Lower bounds from smaller clusters, for a biexciton on an ionized donor with hole mass 1.5 and electron mass 1

Five point charges move in continuous three-dimensional space, with H = Σ pᵢ²/2mᵢ + Σᵢ<ⱼ qᵢqⱼ/rᵢⱼ and ħ = 1. Particles 1 to 5 have charges +1, +1, +1, −1, −1 and masses ∞, 1.5, 1.5, 1, 1. E is the bottom of the spectrum, with identical particles symmetric in space. Labels such as 14 name groups of particles. Bound E by splitting H.

Bounds are rounded outwards (lower ones down, upper ones up). Gaps, and percentages of them, come from the printed numbers.

If H is split into pieces, E is at least the sum of their ground energies. An attraction −g/r with kinetic energy νk²/2, where the momentum k is conjugate to the separation, has the ground energy −g²/(2ν). An isolated pair has ν = 1/mᵢ + 1/mⱼ:
attracting pairs | g | ν | energy alone
14, 15 | 1 | 1 | −0.5
24, 25, 34, 35 | 1 | 5/3 | −0.3

Drop the repulsions (12, 13, 23, 45) and divide each particle's kinetic energy equally among its attractions. Rounded down, the pairs get ν₁₄ = ν₁₅ = 1/3; ν₂₄ = ν₂₅ = ν₃₄ = ν₃₅ = 2/3, so E ≥ −½[2 × 1/(1/3) + 4 × 1/(2/3)] = −6.0000. Better, particle 2 gives 0.5 to 24 and 0.5 to 25; 3 gives 0.5 to 34 and 0.5 to 35; 4 gives 0.56 to 14, 0.22 to 24 and 0.22 to 34; 5 gives 0.56 to 15, 0.22 to 25 and 0.22 to 35. Then ν₁₄ = ν₁₅ = 0.56; ν₂₄ = ν₂₅ = ν₃₄ = ν₃₅ = 0.5533, and E ≥ −½[2 × 1/0.56 + 4 × 1/0.5533] ≥ −5.4004.

Any combination Σcₙpₙ with cⱼ − cᵢ = 1 (and c₁ = 0) is conjugate to the separation of i and j. A semidefinite program picks
k₁₄ = 0.231p₂ + 0.231p₃ + p₄ + 0.089p₅, ν₁₄ = 0.662
k₁₅ = 0.231p₂ + 0.231p₃ + 0.089p₄ + p₅, ν₁₅ = 0.662
k₂₄ = −0.576p₂ + 0.034p₃ + 0.424p₄ − 0.078p₅, ν₂₄ = 0.891
k₂₅ = −0.576p₂ + 0.034p₃ − 0.078p₄ + 0.424p₅, ν₂₅ = 0.891
k₃₄ = 0.034p₂ − 0.576p₃ + 0.424p₄ − 0.078p₅, ν₃₄ = 0.891
k₃₅ = 0.034p₂ − 0.576p₃ − 0.078p₄ + 0.424p₅, ν₃₅ = 0.891
To three decimals, Σνk² is 0.664p₂² + 0.664p₃² + 0.998p₄² + 0.998p₅² + 0.002p₂·p₃ − 0.001p₂·p₄ − 0.001p₂·p₅ − 0.001p₃·p₄ − 0.001p₃·p₅, and twice the kinetic energy is 0.667p₂² + 0.667p₃² + p₄² + p₅². Unrounded, the latter minus the former is positive semidefinite. So E ≥ −½[2 × 1/0.662 + 4 × 1/0.891] ≥ −3.7553.

A triple can also keep part of a repulsion. Each takes a positive part of the kinetic form, which fixes its three ν (rounded here, with their shares of the isolated values; the rest of each is spent in triples that lack that pair). Its energy is at least inf (hφ)/φ for its Hamiltonian h and any φ > 0 (Barta). Here log φ is a polynomial of 255 terms in compactified distances, and Bernstein expansions verify the infimum. With optimized shares:
145: potential −0.32/r₁₄ − 0.32/r₁₅ + 0.34/r₄₅, with ν₁₄ = 0.2412 (24%), ν₁₅ = 0.2412 (24%), ν₄₅ = 0.2047 (10%). Its pair 14 alone would have −0.2123, and the triple is above −0.21720.
245 (and likewise 345): potential −0.27/r₂₄ − 0.27/r₂₅ + 0.33/r₄₅, with ν₂₄ = 0.3871 (23%), ν₂₅ = 0.3871 (23%), ν₄₅ = 0.0004 (0.020%). Its pair 24 alone would have −0.09416, and the triple is above −0.09492.
124 (and likewise 125, 134, 135): potential −0.34/r₁₄ − 0.46/r₂₄ + 0.5/r₁₂, with ν₁₄ = 0.3232 (32%), ν₂₄ = 0.5915 (35%), ν₁₂ = 0.0409 (6.1%). Its pair 14 alone would have −0.1788, and the triple is above −0.18189.
234 (and likewise 235): potential −0.27/r₂₄ − 0.27/r₃₄ + 0.5/r₂₃, with ν₂₄ = 0.3371 (20%), ν₃₄ = 0.3371 (20%), ν₂₃ < 0.0001. Its pair 24 alone would have −0.1081, and the triple is above −0.10834.
So E ≥ −0.21720 − 2 × 0.09492 − 4 × 0.18189 − 2 × 0.10834 ≥ −1.3513.

From above, 300 correlated Gaussians give E ≤ −0.8744, in ball arithmetic. Relative to that energy:
pieces | E ≥ | gap | seconds
pairs, equal shares | −6.0000 | 586% | –
pairs, tuned shares | −5.4004 | 518% | –
pairs, mixed momenta | −3.7553 | 329% | 0.03
triples | −1.3513 | 55% | 99
Thus −1.3513 ≤ E ≤ −0.8744, from the row for triples. Triples close 83% of the gap that pairs leave.

The rest is uncertified. The triples' own trial energies add up to −1.3350, so up to about 3.4% of their gap comes from bounding them, and the rest from the splitting. With the repulsions dropped, the best triples would give about −3.61. In the Gaussian state the repulsion is 0.644 (12, 13), 0.212 (23) and 0.397 (45), or 43% of the pairs' gap of 2.8809. Each triple's mean in that state exceeds its bound. The last column is the loss, relative to |E|, of the best splitting without that triple and its copies.
triple | mean | excess, over all copies | loss without it
145 | −0.18693 | 0.03027 | 12%
245 (×2) | −0.02638 | 0.13708 | 12%
124 (×4) | −0.14152 | 0.16148 | 99%
234 (×2) | −0.03431 | 0.14806 | 16%

The relaxations' optimal ⟨1/r⟩, beside the Gaussian state's:
pairs | coupling | pairs' optimum | triples' optimum | Gaussians
12, 13 | +1 | dropped | 0.14 | 0.322
14, 15 | −1 | 1.51 | 0.72 | 0.742
23 | +1 | dropped | under 0.004 | 0.212
24, 25, 34, 35 | −1 | 1.12 | 0.40 | 0.380
45 | +1 | dropped | 0.089 | 0.397